A strict-correlation bound on the ground state of three electrons hopping on 9 sites of a square lattice

A finite lattice model has three spin-½ electrons, at most two per site. The sites are A (2,0), B (0,1), C (1,1), D (2,1), E (3,1), F (1,2), G (2,2), H (3,2), J (4,2):

      A
  B C D E
    F G H J

The softened Coulomb pair energy 500/√(r² + 4) is rounded to w = 224, 204, 177, 167, 144, 139, 134, 109 at squared distances r² = 1, 2, 4, 5, 8, 9, 10, 17. A pair on one site has w = 250. A neutralizing background, −(1/3)Σ_j w_ij, gives the rounded site energies v = A −568, B −524, C −603, D −633, E −598, F −585, G −617, H −590, J −516. With n_i counting the particles on site i, the Hamiltonian is Ĥ = T + Σ v_i n_i + W, where W is the total repulsion and T hops with amplitude −t = −100 along the bonds AD, BC, CD, CF, DE, DG, EH, FG, GH, HJ. E₀ is its lowest eigenvalue.

Bounds are rounded outwards (lower ones down, upper ones up). Gaps come from the printed numbers.

The pair energies are
    A   B   C   D   E   F   G   H   J
A 250 167 204 224 204 167 177 167 144
B     250 224 177 139 204 167 134 109
C         250 224 177 224 204 167 134
D             250 224 204 224 204 167
E                 250 167 204 224 204
F                     250 224 177 139
G                         250 224 177
H                             250 224
J                                 250

Upper bounds. Without hopping, the best configuration (list of occupied sites) is CEG, with repulsion 177 + 204 + 204 = 585 and site energy −1818, so E₀ ≤ −1233. A trial vector from diagonalizing 324 states of least |S_z| gives E₀ ≤ −1865.06, with ⟨n⟩ = A 0.08, B 0.16, C 0.56, D 0.54, E 0.32, F 0.26, G 0.38, H 0.54, J 0.16. Gaps are relative to the 632.06 that hopping gains.

Lower bounds. For any potential u, Ĥ = (T + Σ (v_i + u_i) n_i) + (W − Σ u_i n_i). The first part describes free fermions, and is at least the sum of its lowest filled levels, which are rounded down here. The second is classical, and is at least its minimum over the 156 configurations.
1. Take u = 0. The filled levels sum to −2·869.25 − 726.05 = −2464.55. The classical minimum is 420, at ABJ. So E₀ ≥ −2044.55 (gap 28%).
2. Take u = −v, which leaves bare hopping. The filled levels sum to −2·261.71 − 144.85 = −668.27. The classical minimum is 585 − 1818 = −1233, at CEG. So E₀ ≥ −1901.27 (gap 5.7%).
3. Take the mean field of the trial occupations, Σ_{j≠i} w_ij ⟨n_j⟩ + 125⟨n_i⟩, rounded and shifted: u = (57, 1, 43, 82, 69, 66, 92, 41, 0). The filled levels sum to −2·801.05 − 685.47 = −2287.57. The classical minimum is 450 − 123 = 327, at AFJ. So E₀ ≥ −1960.57 (gap 15%).
4. Maximize over u, which is Kohn–Sham theory with the strictly correlated functional, and round: u = (45, 0, 80, 119, 74, 70, 114, 79, 4). The filled levels sum to −2·776.30 − 662.21 = −2214.81. The classical minimum is 511 − 194 = 317, at AFH (tied with BDH, CDH, CEG, CGJ, DFH and DFJ). So E₀ ≥ −1897.81 (gap 5.2%).

Before u is rounded, mixtures of the free ground states and of the classical minima share one density, A 0.09, B 0.18, C 0.56, D 0.54, E 0.34, F 0.26, G 0.38, H 0.51, J 0.16 (uncertified; rounding makes them total 3.02). The determinant of the filled levels is itself a trial state, with energy at most −1861.4. The gap of 32.75 has two sources: the trial vector lies 2.98 above step 4's sum of levels and 29.77 above its classical minimum. Eight of the vector's likeliest configurations are
configuration | repulsion W | Σu | W − Σu above its minimum | probability
CDH | 224 + 167 + 204 = 595 | 278 | 0 | 0.072
CGH | 204 + 167 + 224 = 595 | 273 | 5 | 0.047
CDE | 224 + 177 + 224 = 625 | 273 | 35 | 0.035
DFH | 204 + 204 + 177 = 585 | 268 | 0 | 0.034
CDG | 224 + 204 + 224 = 652 | 313 | 22 | 0.030
CEG | 177 + 204 + 204 = 585 | 268 | 0 | 0.030
CEH | 177 + 167 + 224 = 568 | 233 | 18 | 0.029
DGH | 224 + 204 + 224 = 652 | 312 | 23 | 0.029

Changing the hopping, with u optimized anew and each gap relative to that hopping's gain:
t | E₀ ≥, with u = 0 | E₀ ≥, best u | E₀ ≤ | gap
5 | −1469.8 | −1264.62 | −1249.27 | 94%
15 | −1509.2 | −1331.01 | −1307.20 | 32%
50 | −1717.6 | −1564.24 | −1533.61 | 10%
100 | −2044.6 | −1897.81 | −1865.06 | 5.2%
300 | −3375.1 | −3233.55 | −3199.29 | 1.7%